Anticommutation bounds for Ising bonds with mixed axes in a field on a 14-site fragment of the body-centred cubic lattice

With Pauli matrices X, Y, Z on 14 sites, H is the sum of
XᵢXⱼ on i–j = 1–4, 2–4, 4–6, 4–7, 4–8, 4–9, 6–11, 7–11, 8–11, 9–11, 11–13, 11–14
ZᵢZⱼ on i–j = 3–8, 5–9, 8–10, 9–12
2YᵢYⱼ on i–j = 1–3, 2–5, 3–6, 5–7, 6–10, 7–12, 10–13, 12–14
−Zᵢ on every site
Bound its lowest eigenvalue E₀.

Bounds, including those on the stars' eigenvalues, are rounded outwards (lower ones down, upper ones up). Percentages come from the printed bounds.

The 38 terms alone give E₀ ≥ −30×1 − 8×2 = −46. If strings P anticommute in pairs, (Σ cP)² = Σ c². Split H into such groups, and add up their minima:
  X₁X₄ + 2Y₁Y₃ − Z₁ ≥ −√6
  X₂X₄ + 2Y₂Y₅ − Z₂ ≥ −√6
  X₄X₆ − Z₄ ≥ −√2
  X₄X₇ + 2Y₇Y₁₂ − Z₇ ≥ −√6
  X₄X₈ − Z₈ ≥ −√2
  X₄X₉ − Z₉ ≥ −√2
  X₆X₁₁ + 2Y₃Y₆ − Z₆ ≥ −√6
  X₇X₁₁ − Z₁₁ ≥ −√2
  X₈X₁₁ + Z₃Z₈ ≥ −√2
  X₉X₁₁ + Z₉Z₁₂ ≥ −√2
  X₁₁X₁₃ + 2Y₁₀Y₁₃ − Z₁₃ ≥ −√6
  X₁₁X₁₄ + 2Y₁₂Y₁₄ − Z₁₄ ≥ −√6
  Z₅Z₉ + 2Y₅Y₇ ≥ −√5
  Z₈Z₁₀ + 2Y₆Y₁₀ ≥ −√5
  the 4 terms left, one by one, ≥ −4
So E₀ ≥ −6×√6 − 6×√2 − 2×√5 − 4×1 ≥ −31.655.

Halving some terms between two groups does better:
  X₁X₄ + Y₁Y₃ − Z₁ ≥ −√3
  X₂X₄ + Y₂Y₅ − Z₂ ≥ −√3
  X₄X₆ + Y₆Y₁₀ − 0.5Z₆ ≥ −1.5
  X₄X₇ + Y₇Y₁₂ − 0.5Z₇ ≥ −1.5
  X₄X₈ − Z₈ ≥ −√2
  X₄X₉ − Z₄ ≥ −√2
  X₆X₁₁ + Y₃Y₆ − 0.5Z₆ ≥ −1.5
  X₇X₁₁ + Y₅Y₇ − 0.5Z₇ ≥ −1.5
  X₈X₁₁ − Z₁₁ ≥ −√2
  X₉X₁₁ − Z₉ ≥ −√2
  X₁₁X₁₃ + Y₁₀Y₁₃ − Z₁₃ ≥ −√3
  X₁₁X₁₄ + Y₁₂Y₁₄ − Z₁₄ ≥ −√3
  Z₃Z₈ + Y₃Y₆ ≥ −√2
  Z₅Z₉ + Y₂Y₅ ≥ −√2
  Z₈Z₁₀ + Y₆Y₁₀ ≥ −√2
  Z₉Z₁₂ + Y₁₂Y₁₄ ≥ −√2
  Y₁Y₃ − Z₃ ≥ −√2
  Y₅Y₇ − Z₅ ≥ −√2
  Y₇Y₁₂ − Z₁₂ ≥ −√2
  Y₁₀Y₁₃ − Z₁₀ ≥ −√2
So E₀ ≥ −4×√3 − 4×1.5 − 12×√2 ≥ −29.899.

Or split H into stars, each with the field on a site and half of each of its bonds. Their lowest eigenvalues are at least −1.5 for {1,2,13,14}, −2.501 for {3,5,10,12}, −3.163 for {4,11}, −2.45 for {6,7} and −2.237 for {8,9}, so E₀ ≥ −31.704.

From above, take a stabilizer state with X₄X₈ = X₄X₉ = X₈X₁₁ = Y₁Y₃ = Y₂Y₅ = Y₃Y₆ = Y₅Y₇ = Y₆Y₁₀ = Y₇Y₁₂ = Y₁₀Y₁₃ = Y₁₂Y₁₄ = −1. Then X₉X₁₁ = X₄X₈·X₄X₉·X₈X₁₁ = −1. The other 26 terms average 0, as each anticommutes with one of these (X₁X₄ with Y₁Y₃, X₂X₄ with Y₂Y₅, X₄X₆ with Y₃Y₆, X₄X₇ with Y₅Y₇, X₆X₁₁ with Y₃Y₆, X₇X₁₁ with Y₅Y₇, X₁₁X₁₃ with Y₁₀Y₁₃, X₁₁X₁₄ with Y₁₂Y₁₄, …). So E₀ ≤ −8×2 − 4×1 = −20.

A Lanczos vector on 16,384 states certifies E₀ ≤ −24.70289. Relative to that upper bound, the groups are 21% off, the stars 28% and the stabilizer state 19%. A moment bound minimizes ⟨H⟩ requiring only ⟨O†O⟩ ≥ 0, for O in the span of 1 and:
  the 42 single Paulis (92 moments after symmetry): E₀ ≥ −32.678, 32% off
  the 38 terms, knowing only which anticommute (Lovász): E₀ ≥ −29.540, 20% off
  the terms, with their true products (180 moments): E₀ ≥ −26.918, 9.0% off
  + all strings on a site or bond (1507 moments, 3 s): E₀ ≥ −24.943, 0.97% off
  + products of touching terms (2321 moments, 9 s): E₀ ≥ −24.812, 0.44% off

Uncertified means of each type of term:
term | Lovász | last relaxation | a ground state
XX | −0.573 | −0.604 | −0.610
ZZ | −0.703 | −0.183 | −0.158
YY | −0.696 | −0.750 | −0.749
Z | 0.623 | 0.345 | 0.340